Conditions for an energy difference from 2-RDM bounds: one C–C σ bond and two C–H σ bonds of 2-azetidinone with its C3–C4 bond stretched to 2.10 Å

2-azetidinone (C₃H₅NO, SMILES O=C1CCN1, with its heavy atoms numbered from the left), with its C3–C4 bond stretched from 1.54 to 2.10 Å. Bond lengths in Å: C3–H6, C4–H9 1.08. We keep 6 electrons in 6 delocalized RHF/6-31G orbitals, named by their main parts, and freeze the other 32. Filled in the mean field: 1 = σ(C4–H9) + σ(C3–H6) + σ(C3–C4), 2 = σ(C4–H9) − σ(C3–H6), 3 = σ(C3–C4). Empty: 4 = σ*(C3–C4), 5 = σ*(C3–H6) + σ*(C4–H9), 6 = σ*(C3–H6) − σ*(C4–H9).

H = Σ h_pq E_pq + ½ Σ (pq|rs)(E_pq E_rs − δ_qr E_ps), where E_pq = a_p†a_q + b_p†b_q, and a and b annihilate up and down electrons. Our bounds are for this finite model, defined by these rounded integrals, with h_pq = h_qp, (pq|rs) = (qp|rs) = (rs|pq) and all others zero. Repulsion integrals under 12 were replaced by their mean field. All energies are in millihartree.
h11 = −2577, h22 = −2507, h33 = −2252, h44 = −2060, h55 = −1585, h66 = −1569, h13 = −78, h15 = −137, h24 = 108, h26 = 151, h35 = 4, h46 = −30
(11|11) = 452, (11|22) = 447, (11|33) = 373, (11|44) = 394, (11|55) = 412, (11|66) = 420, (22|22) = 453, (22|33) = 356, (22|44) = 378, (22|55) = 417, (22|66) = 424, (33|33) = 450, (33|44) = 462, (33|55) = 348, (33|66) = 351, (44|44) = 506, (44|55) = 369, (44|66) = 374, (55|55) = 411, (55|66) = 416, (66|66) = 426
(12|12) = 231, (13|13) = 38, (14|14) = 31, (15|15) = 73, (16|16) = 69, (23|23) = 32, (24|24) = 25, (25|25) = 75, (26|26) = 84, (34|34) = 148, (35|35) = 21, (36|36) = 18, (45|45) = 17, (46|46) = 19, (56|56) = 224
(11|15) = 19, (11|24) = −24, (11|26) = −16, (11|35) = 15, (11|46) = 17, (22|13) = −12, (22|24) = −12, (33|13) = 43, (33|15) = 59, (33|24) = −23, (33|26) = −60, (33|35) = −14, (44|13) = 44, (44|15) = 79, (44|24) = −29, (44|26) = −81, (44|35) = −15, (55|12) = −14, (55|56) = 17, (66|12) = 15, (66|56) = −14
(12|14) = −26, (12|23) = −59, (12|34) = −121, (12|56) = −214, (13|15) = 20, (13|24) = −25, (13|26) = −18, (13|46) = 14, (14|16) = 16, (14|23) = −14, (14|25) = −13, (14|34) = 33, (14|45) = 16, (14|56) = 20, (15|26) = −77, (15|35) = −21, (16|25) = −71, (16|34) = 42, (16|36) = −20, (23|34) = 27, (23|45) = −12, (23|56) = 61, (24|35) = −12, (24|46) = −18, (25|34) = −40, (25|36) = 23, (25|56) = 16, (26|35) = 25, (34|36) = −12, (34|56) = 122, (35|46) = 16, (36|45) = 14

Let Δ be the energy of the lowest triplet with 6 electrons less that of the lowest singlet with 6, which is a spin gap within these orbitals. The difference of two lower bounds only estimates Δ. A rigorous window takes each lower bound against the other state's upper bound, so its width is the sum of the two gaps. Which conditions narrow it? The variational 2-RDM (two-electron reduced density matrix) lower bound, or bootstrap, is a semidefinite program. Its unknowns are the one- and two-body moments (expectation values), and it minimizes ⟨H⟩ under conditions that the true state meets. The moments that it finds, the minimizer, need not be those of any state. They can be taken real, and averaged over spin rotations. For an open shell, averaging over rotations makes the program smaller but the bound weaker. We start with the sum rules ⟨N⟩ = 6, ⟨E_pq N⟩ = 6⟨E_pq⟩ and ⟨S²⟩ = 0 for the singlet, or ⟨N⟩ = 6, ⟨E_pq N⟩ = 6⟨E_pq⟩ and ⟨S²⟩ = 2 for the triplet, and with ⟨O†O⟩ ≥ 0 for every O that removes two electrons (the P condition), adds two (Q) or moves one (G). At each step we try further conditions, going on to larger ones, up to a limit, if none gains much. We shortlist them by their results, and from that list keep for both states the cheapest that narrows the window at least three quarters as much as the best. Where a cost differs between the states we give the larger.

For orbital 1, say, α1 = a1†a1, β1 = b1†b1, α1′ = 1 − α1, n1 = E11, m1 = 2 − n1, q1 = n1 − 1, S1 is its spin, and z1, s1 and d1 project on zero, single and double occupation. Numbers are computed in floating point unless they are called proved. Proved bounds are rounded outwards. Unproved energies and gains can be off by 1 in their last digit, as we round them so that they add up. Working uses the printed numbers, an expectation value given without working uses the unrounded moments, and a 0 may be a small number rounded.

The upper bounds come from trial states. Their main configurations are given as the number of electrons in each orbital, with their weights rounded down.
With 6 electrons, the lowest singlet eigenvector is at −9283.646, with 222000 93.6%, 220200 4.1%, 112011 0.60%, 121200 0.24%, 202002 0.19%, 121101 0.17%.
With 6 electrons, the lowest triplet eigenvector is at −9093.915, with 221100 97.0%, 122100 1.0%, 111111 0.68%, 201102 0.20%, 201120 0.18%, 021120 0.16%.
They put Δ at 189.731.

Step 1. P, Q and G leave gaps of 3.692 and 10.965. So the difference of the two lower bounds has an error of −7.273, and the window on Δ has width 14.657.

We look at the singlet. We show a few of the moments, rounded, in units of 10⁻⁴. We mostly pick ones that differ a lot from the trial state's, or that a test below depends on.
moment | meaning | trial state | minimizer
d4 | σ*(C3–C4) doubly occupied | 453 | 475
m1m3 | holes in orbital 1 times holes in σ(C3–C4) | 64 | 165
m1n4 | holes in orbital 1 times electrons in σ*(C3–C4) | 100 | 216
n4n6 | electrons in σ*(C3–C4) times electrons in orbital 6 | 36 | 152
E32E54 | electrons from orbital 2 to σ(C3–C4) and from σ*(C3–C4) to orbital 5 | 221 | 351
E51E62 | electrons from orbital 1 to orbital 5 and from orbital 2 to orbital 6 | 898 | 988
E61E43 | electrons from orbital 1 to orbital 6 and from σ(C3–C4) to σ*(C3–C4) | −784 | −1136
Against the trial state, the minimizer changes the terms of H that move no electrons by +3.64. Among the others, it saves most on moving two electrons from orbital 1 and σ(C3–C4) to σ*(C3–C4) and orbital 6 (−2.96), then two electrons from orbitals 1 and 2 to orbitals 5 and 6 (−2.15), then a pair from σ(C3–C4) to σ*(C3–C4) (−0.91).
With K = n4 + n5 + n6 electrons excited, ⟨K(K − 1)⟩/⟨K⟩ would be 1 for double excitations alone. It is 1.05 in the trial state and 1.45 in the minimizer, whose excitations come in larger bunches.

To find the numbered tests, we scan thousands of simple inequalities at the minimizer, and pick a few that it breaks, favouring short ones with a large estimated gain.

Erdahl's T2 condition is ⟨O†O + OO†⟩ ≥ 0 for any sum O of products of a creator followed by two annihilators. The three-body terms cancel.
(1) This tests the amplitude for moving two electrons from orbital 2 and σ*(C3–C4) to σ(C3–C4) and orbital 5 with the T2 operators u = b4†a3a4, v = b3†a1a3 and w = b5†a2a4, writing (u,v) for ⟨u†v + vu†⟩.
(u,u) = ⟨α3α4β4′ + α3′α4′β4⟩ = ⟨½ n4 − d4 + ⅔ S3·S4⟩ = ½(981) − 475 + ⅔(−15) = 5.5
(v,v) = ⟨α1α3β3′ + α1′α3′β3⟩ = ⟨½ m3 − z3 + ⅔ S1·S3⟩ = ½(959) − 450 + ⅔(−15) = 19.5
(w,w) = ⟨α2α4β5′ + α2′α4′β5⟩ = ⟨½ n4 − ¼ m2n4 + ¼ m2n5 − ¼ n4n5 + ⅓ S2·S4 + ⅓ S2·S5 + ⅓ S4·S5⟩ = ½(981) − ¼(113) + ¼(227) − ¼(116) + ⅓(0) + ⅓(8) + ⅓(−13) ≈ 488
(u,v) = ⟨a4†b3†b4a1⟩ = ⟨⅙ E31n4 + ⅓ E41E34⟩ = ⅙(−314) + ⅓(182) ≈ 8.3
(u,w) = ⟨−a3†b5†b4a2⟩ = ⟨−⅓ E32E54 − ⅙ E52E34⟩ = −⅓(351) − ⅙(−159) = −90.5
(v,w) = 0
For O = 6u − 2v + w, (O,O) = 36(5.5) + 4(19.5) + 488 − 24(8.3) + 12(−90.5) − 4(0) ≈ −521, which is impossible. The trial state gives 240. Mixing in 521/761 ≈ 68% of the trial state would repair it, so alone it can close at most that much of the gap.

We look at the triplet.
moment | meaning | trial state | minimizer
d6 | orbital 6 doubly occupied | 37 | 76
q4 | excess electrons in σ*(C3–C4) | −7 | −529
s4 | σ*(C3–C4) singly occupied | 9981 | 9420
S3·S6 | spin correlation of σ(C3–C4) and orbital 6 | 0 | 66
E51E62 | electrons from orbital 1 to orbital 5 and from orbital 2 to orbital 6 | 894 | 1176
Against the trial state, the minimizer changes the terms of H that move no electrons by +15.51. Among the others, it saves most on moving two electrons from orbitals 1 and 2 to orbitals 5 and 6 (−7.55), then two electrons from orbitals 2 and 5 to orbitals 1 and 6 (−3.11), then a pair from σ(C3–C4) to σ*(C3–C4) (−2.99).

(2) The spin of σ(C3–C4) can couple to orbital 6 only while that holds one electron, and S3·S6 is −¾ in a singlet and ¼ in a triplet. So S3·S6 ≤ ¼ s6.
⟨¼ s6 − S3·S6⟩ = ¼(144) − 66 = −30, which is impossible. The trial state gives 23.4.

(3) An odd number of electrons in σ(C3–C4) leaves a net spin. With Y = q3 and T = S3 − 2 S5 − 2 S6, Y + 2Tz is odd, so its square is at least 1, and averaging over rotations gives 3Y² + 4T² ≥ 3.
⟨Y²⟩ = ⟨1 − s3⟩ = 10000 − 9327 = 673
⟨T²⟩ = ⟨¾ s3 + 3 s5 + 3 s6 − 4 S3·S5 − 4 S3·S6 + 8 S5·S6⟩ = ¾(9327) + 3(153) + 3(144) − 4(59) − 4(66) + 8(−81) ≈ 6738
⟨3Y² + 4T² − 3⟩ = 3(673) + 4(6738) − 30000 = −1029, which is impossible. The trial state gives 508.

T1 is like T2, but for products of three annihilators. Braces limit O to some orbitals. Three sets in braces give the orbitals for each of O's three factors. Doublet or quartet limits O to that spin. We can ask that a few orbitals have a positive reduced density matrix, with only the electron numbers and spins that the other orbitals can complete. Its higher moments are new unknowns, shared with any other condition on those orbitals.
A condition's cost is its number of Lagrange multipliers: one for an equation or inequality, and r(r + 1)/2 for each spin block with r rows, which makes 2034 for P, Q and G. Its gain is the rise in the bound when we add it and solve again.
To search for good orbitals for a type of condition, we estimate the gains of many choices for one state, solve with up to three of the most promising, and list the best for that state. Other candidates may just take the orbitals of a numbered test. In all we solve with 18 conditions, and list 10.
condition | cost | singlet's gain | triplet's gain | error | width
(1) alone | 1 | 0.239 | 0.000 | −7.512 | 14.418
(1) with any coefficients | 6 | 0.246 | 0.000 | −7.519 | 14.411
density matrix of {3,6} | 15 | 0.000 | 0.414 | −6.859 | 14.243
(2) for every choice of orbitals | 30 | 0.003 | 0.723 | −6.553 | 13.931
doublet T1 on {3}{1,2}{5,6} | 36 | 0.008 | 3.338 | −3.943 | 11.311
T2 on {5,6}†{3}{5,6} | 46 | 0.000 | 1.835 | −5.438 | 12.822
quartet T1 on {1,2,3,4,6} | 55 | 0.135 | 0.000 | −7.408 | 14.522
(3) for every choice of orbitals | 60 | 0.000 | 0.144 | −7.129 | 14.513
density matrix of {3,5,6} | 105 | 0.003 | 2.039 | −5.237 | 12.615
T1 on {1,3}{2,3}{5,6} | 126 | 0.055 | 3.808 | −3.520 | 10.794
We keep doublet T1 on {3}{1,2}{5,6}, and the gaps become 3.684 and 7.627.

Step 2. The triplet has the larger gap.
moment | meaning | trial state | minimizer
q4 | excess electrons in σ*(C3–C4) | −7 | −360
s4 | σ*(C3–C4) singly occupied | 9981 | 9597
m1m2 | holes in orbital 1 times holes in orbital 2 | 76 | 243
n5n6 | electrons in orbital 5 times electrons in orbital 6 | 77 | 209
E51E62 | electrons from orbital 1 to orbital 5 and from orbital 2 to orbital 6 | 894 | 1042

The negative eigenvalues of the whole T1 matrix, over spin orbitals, add up to −902 in those units, with most weight on products of the orbitals 246 (8%), 245 (8%), 145 (7%) and 146 (7%). Those of T2 add up to −3013, led by 1†24 (3%), 1†25 (3%), 5†46 (3%) and 2†14 (3%).

(4) An orbital that is empty or doubly occupied acts as a spin ½ (Anderson's pseudospin), which adding a pair flips. W = ¼[(n1 − 1)(n2 − 1) + (E12² + E21²)] is a product of the pseudospins of orbitals 1 and 2. It is ¼ or −¾ if neither is singly occupied, and otherwise 0. So W ≤ ¼(1 − s1).
⟨¼(1 − s1) − W⟩ = ⟨¼ m2 + ½ z1 − ¼ m1m2 − ½ E21²⟩ = ¼(260) + ½(53) − ¼(243) − ½(96) = −17.25, which is impossible. The trial state gives 7.2.

(5) This tests the amplitude for moving a pair from orbital 5 to orbital 6 with the T2 operators u = b5†b4a6, v = b6†b4a5 and w = a5†a4a6.
(u,u) = ⟨β4β5′α6 + β4′β5α6′⟩ = ⟨¼ n5 + ¼ n6 − ¼ q4n5 + ¼ q4n6 − ¼ n5n6 − ⅓ S4·S5 − ⅓ S4·S6 + ⅓ S5·S6⟩ = 30
(v,v) = ⟨β4α5β6′ + β4′α5′β6⟩ = ⟨¼ n5 + ¼ n6 + ¼ q4n5 − ¼ q4n6 − ¼ n5n6 − ⅓ S4·S5 − ⅓ S4·S6 + ⅓ S5·S6⟩ = 46
(w,w) = ⟨α4α5′α6 + α4′α5α6′⟩ = ⟨¼ n5 + ¼ n6 − ¼ q4n5 + ¼ q4n6 − ¼ n5n6 − ⅓ S4·S5 + ⅓ S4·S6 − ⅓ S5·S6⟩ = 90
(u,v) = ⟨−a6†b6†b5a5⟩ = ⟨−½ E65²⟩ = −50
(u,w) = ⟨a4†b5†b4a5⟩ = ⟨−⅔ S4·S5⟩ = −23
(v,w) = 0
For O = 4u + 3v + w, (O,O) = 16(30) + 9(46) + 90 + 24(−50) + 8(−23) + 6(0) = −400, which is impossible. The trial state gives 508. So alone it can close at most 400/908 ≈ 44% of the gap.

T2′ extends T2 by letting each of its two squares add its own single annihilators, on any of the same orbitals, to O.
We solve with 26 conditions, and list 11. From a long list like this one we also drop some at random, but never the best of all for that state.
condition | cost | singlet's gain | triplet's gain | error | width
(5) alone | 1 | 0.000 | 0.092 | −3.851 | 11.219
density matrix of {1,2} | 15 | 0.000 | 0.042 | −3.901 | 11.269
(4) for every choice of orbitals | 30 | 0.000 | 0.042 | −3.901 | 11.269
quartet T1 on {1,2,3,4,5} | 55 | 0.115 | 0.000 | −4.058 | 11.196
density matrix of {4,5,6} | 105 | 0.002 | 2.556 | −1.389 | 8.753
(5) for every choice of orbitals | 120 | 0.000 | 0.095 | −3.848 | 11.216
T1 on {1,2}{4,5}{4,6} | 126 | 0.055 | 0.857 | −3.141 | 10.399
T1 on {3,4}{1,3,4}{1,4,6} | 146 | 0.356 | 0.197 | −4.102 | 10.758
doublet T2 on {4}†{1,2,3}{1,5,6} | 153 | 0.018 | 1.483 | −2.478 | 9.810
quartet T1 | 210 | 0.388 | 0.000 | −4.331 | 10.923
T2′ on {4}†{5,6}{1,2,3} | 321 | 0.019 | 0.951 | −3.011 | 10.341
We keep the density matrix of {4,5,6}, and the gaps become 3.682 and 5.071.

Step 3. The triplet has the larger gap.
moment | meaning | trial state | minimizer
q3 | excess electrons in σ(C3–C4) | 116 | 191
q4 | excess electrons in σ*(C3–C4) | −7 | −91
s4 | σ*(C3–C4) singly occupied | 9981 | 9886
E62² | a pair from orbital 2 to orbital 6 | −907 | −1060
E62E53 | electrons from orbital 2 to orbital 6 and from σ(C3–C4) to orbital 5 | −210 | −339

We solve with 25 conditions, and list 10.
condition | cost | singlet's gain | triplet's gain | error | width
quartet T1 | 210 | 0.386 | 0.007 | −1.768 | 8.360
doublet T2 on {3,4}†{2,5}{1,2,5,6} | 300 | 0.129 | 0.356 | −1.162 | 8.268
T1 on {1,2}{5,6}{1,2,3,4} | 355 | 0.311 | 0.593 | −1.107 | 7.849
T2 on {1,2,3,6}†{4}{1,2,3} | 378 | 0.218 | 0.248 | −1.359 | 8.287
doublet T2 on {1,2,6}†{3,4}{1,2,4} | 561 | 0.128 | 0.307 | −1.210 | 8.318
T2′ on {1,2,3} | 606 | 0.002 | 0.125 | −1.266 | 8.626
density matrix of {1,2,3,4} | 860 | 0.733 | 0.643 | −1.479 | 7.377
T1 on {1,2,4,5,6} | 875 | 0.512 | 1.247 | −0.654 | 6.994
T2′ on {1,3,4}†{1,2,5}{1,5,6} | 1656 | 0.323 | 1.514 | −0.198 | 6.916
all of T1 | 2695 | 2.948 | 3.902 | −0.435 | 1.903
We keep all of T1, and the gaps become 0.734 and 1.169.

In one more step we find no promising test that differs much from the earlier ones. We solve with 7 conditions, but the one that we would keep narrows the window by only 4%. We stop without it.

For comparison, P, Q and G would leave 0.734 and 1.172 with all of T1 at a cost of 2695, or 0.058 and 0.266 with all of T2′ at a cost of 30201.

For the member of the multiplet with Sz = S, which S₊ annihilates, instead of the average over rotations, P, Q and G alone would cost 5772 and leave an energy gap of 0.336 for the triplet.

For the conditions that we kept, the Lagrange multipliers write H as a constant plus terms with nonnegative expectation values (a sum-of-squares certificate, too long to print). Rounding them and the trial states, checking in exact arithmetic and rounding the result outwards proves −9284.381 ≤ E(singlet) ≤ −9283.646 and −9095.085 ≤ E(triplet) ≤ −9093.915.
So 188.561 ≤ Δ ≤ 190.466.